A bulk donor with Rashba coupling, in a Zeeman field

In effective atomic units, H = ½p² + 1.5(σ_xp_y − σ_yp_x) − 0.2σ_z − 1/r, with Pauli matrices σ. Enclose E, the lowest level with J_z = L_z + σ_z/2 = −3/2 and even parity in z, in the 3D continuum.

Bounds, including intermediate ones, are rounded outwards (lower ones down, upper ones up). Gaps and percentages come from the printed numbers.

Without the attraction, H₀ has the lowest band ½p² − √((1.5p_y)² + (1.5p_x)² + 0.2²). At its minimum the spin makes an angle with the field whose cosine is 4/45, and the energy is E₀ = −1.5²/2 − 0.2²/4.5 ≈ −1.13389.

Absorbing the coupling into a matrix gauge field costs at most (2.25 + 2.25)/2, so the diamagnetic inequality gives E ≥ −0.5 − 2.25 − 0.2 = −2.95. Giving 0.125p² to the attraction puts its lowest level in this sector, n = 2, at −0.125/0.25. Then the band of H₀ − 0.125p² starts at −1.5²/1.5 − 0.75·0.2²/4.5 = −113/75. Together, E ≥ −2.0067. From above, the trial function r e^(−λr) with nℓ, m, spin = 2p, −1, ↓ has ⟨H⟩ = 0.5λ² − 0.5λ + 0.2, and λ = 0.5 gives E ≤ 0.075.

To prove E ≥ ε, show that H − ε has no negative eigenvalue. For a share t of the kinetic energy, write H − ε = [t(p² + λ²)/2 − 1/r] + W. The bracket is diagonal in the Sturmians, which are Coulomb functions with the common exponent λ and ⟨1/r⟩ = 1. Its entries are tλn − 1, with n = radial nodes + ℓ + 1, so only the first few are negative. If W ≥ 0, then W ≥ WP(PWP)⁻¹PW for any projector P (Aronszajn), and with P on a few Sturmians that leaves a finite matrix. For one function φ, with w = ⟨s, Wφ⟩ on each Sturmian s, the determinant changes sign, so that one negative eigenvalue is lifted, if ⟨φ, Wφ⟩ + Σw²/(tλn − 1) < 0. Sturmians left out of a table have w = 0.

Take t = 0.221, λ = 1.8 and ε = −1.81. Then the band of H₀ − 0.1105p² starts at −1.5²/1.558 − 0.779·0.2²/4.5 ≥ −1.45109. That is at least ε + tλ²/2 = −1.45198, so W ≥ 0. For the single Sturmian φ with nℓ, m, spin = 2p, −1, ↓,
  Wφ = [2.8044/r + 0.19 + 1.5(σ_xp_y − σ_yp_x) − 0.2σ_z]φ.
The table has each operator's element between s and φ at λ = 1. By scaling, w is their sum with the weights 0.19/1.8 ≈ 0.10556, 1.5 and −0.2/1.8 ≈ −0.11111, plus 2.8044 for s = φ.
s (nℓ, m, spin) | overlap | σ_xp_y − σ_yp_x | σ_z | w | tλn − 1 | w²/(tλn − 1)
2p, −1, ↓ | 2 | 0 | −2 | 3.238 | −0.2044 | −51.29
3p, −1, ↓ | −1 | 0 | 1 | −0.2167 | 0.1934 | 0.2428
3d, −2, ↑ | 0 | −2 | 0 | −3.000 | 0.1934 | 46.54
The last column and ⟨φ, Wφ⟩ = 3.238 add up to −1.3 < 0. That lifts the bracket's only negative entry, so E ≥ −1.81.

Now P takes all Sturmians with n ≤ N. The upper bound is Rayleigh–Ritz's in the same shells, with its own λ, and both are checked in interval arithmetic.
N | functions | λ | t | lower | upper | gap/binding | seconds, given λ
2 | 1 | 1.9 | 0.21 | −1.82 | 0.1 | 4.4 | 0.009
3 | 3 | 1.8 | 0.19 | −1.73 | −1.34 | 0.89 | 0.009
4 | 6 | 1.8 | 0.17 | −1.645 | −1.45 | 0.44 | 0.009
6 | 15 | 1.8 | 0.154 | −1.588 | −1.554 | 0.077 | 0.01
8 | 28 | 1.8 | 0.15 | −1.5755 | −1.5699 | 0.013 | 0.01
11 | 55 | 1.8 | 0.149 | −1.57317 | −1.57287 | 6.8e-4 | 0.02
15 | 105 | 1.8 | 0.149 | −1.5730348 | −1.5730300 | 1.1e-5 | 0.03
21 | 210 | 1.8 | 0.14 | −1.5730327329 | −1.5730327232 | 2.2e-8 | 0.05
λ and t are only roughly tuned in each row, so a row can do worse than an earlier bound. With E₀ = −2041/1800, the binding energy obeys 0.4391438343 ≤ E₀ − E ≤ 0.4391438441, and relative gaps use its lower end. The earlier lower bounds fall short of the best upper one by 314% (diamagnetic inequality), 98.8% (shared kinetic energy) and 54% (one-function projection).

Perturbation theory from −1/8 adds 0.2 at first order, and −4.5 (ℓ = 2) at second order. Its total, −4.43, is below the best lower bound by 651% of the binding energy.

Keeping only the lowest angular momenta, at N = 15 and the same λ, with t searched afresh:
max ℓ | its weight in ψ at N = 21 (uncertified) | lower | upper
1 | 0.3732 | −1.81 | 0.1
2 | 0.4524 | −1.71 | −1.43
3 | 0.0861 | −1.639 | −1.501
4 | 0.0608 | −1.600 | −1.552
5 | 0.0150 | −1.584 | −1.5632

The best Ritz function's moments (uncertified), with the first trial's in brackets, are ⟨1/r⟩ ≈ 0.623 (0.250), ⟨r⟩ ≈ 1.94 (5.00), ⟨σ_xp_y − σ_yp_x⟩ ≈ −1.67 (0) and ⟨σ_z⟩ ≈ 0.0461 (−1.00).

Varying the Zeeman field:
Zeeman field | E₀ | binding at least | at most
0 | −1.125 | 0.44726 | 0.44728
0.1 | −2029/1800 | 0.44331 | 0.44332
0.2 | −2041/1800 | 0.43914 | 0.43915
0.4 | −2089/1800 | 0.43013 | 0.43015
0.8 | −2281/1800 | 0.40911 | 0.40913

The sector's lowest level of H + gσ_z is concave in g, and its slope is the mean ⟨σ_z⟩. So the chords between lower bounds at ±g and E ≤ −1.5730327232 enclose that mean.
g | lower at g | lower at −g | mean ≥ | ≤
0.06 | −1.5710284026 | −1.5765585880 | 0.033 | 0.059
0.006 | −1.5727638171 | −1.5733168645 | 0.0448 | 0.0474
0.0006 | −1.5730051566 | −1.5730604613 | 0.04594 | 0.04624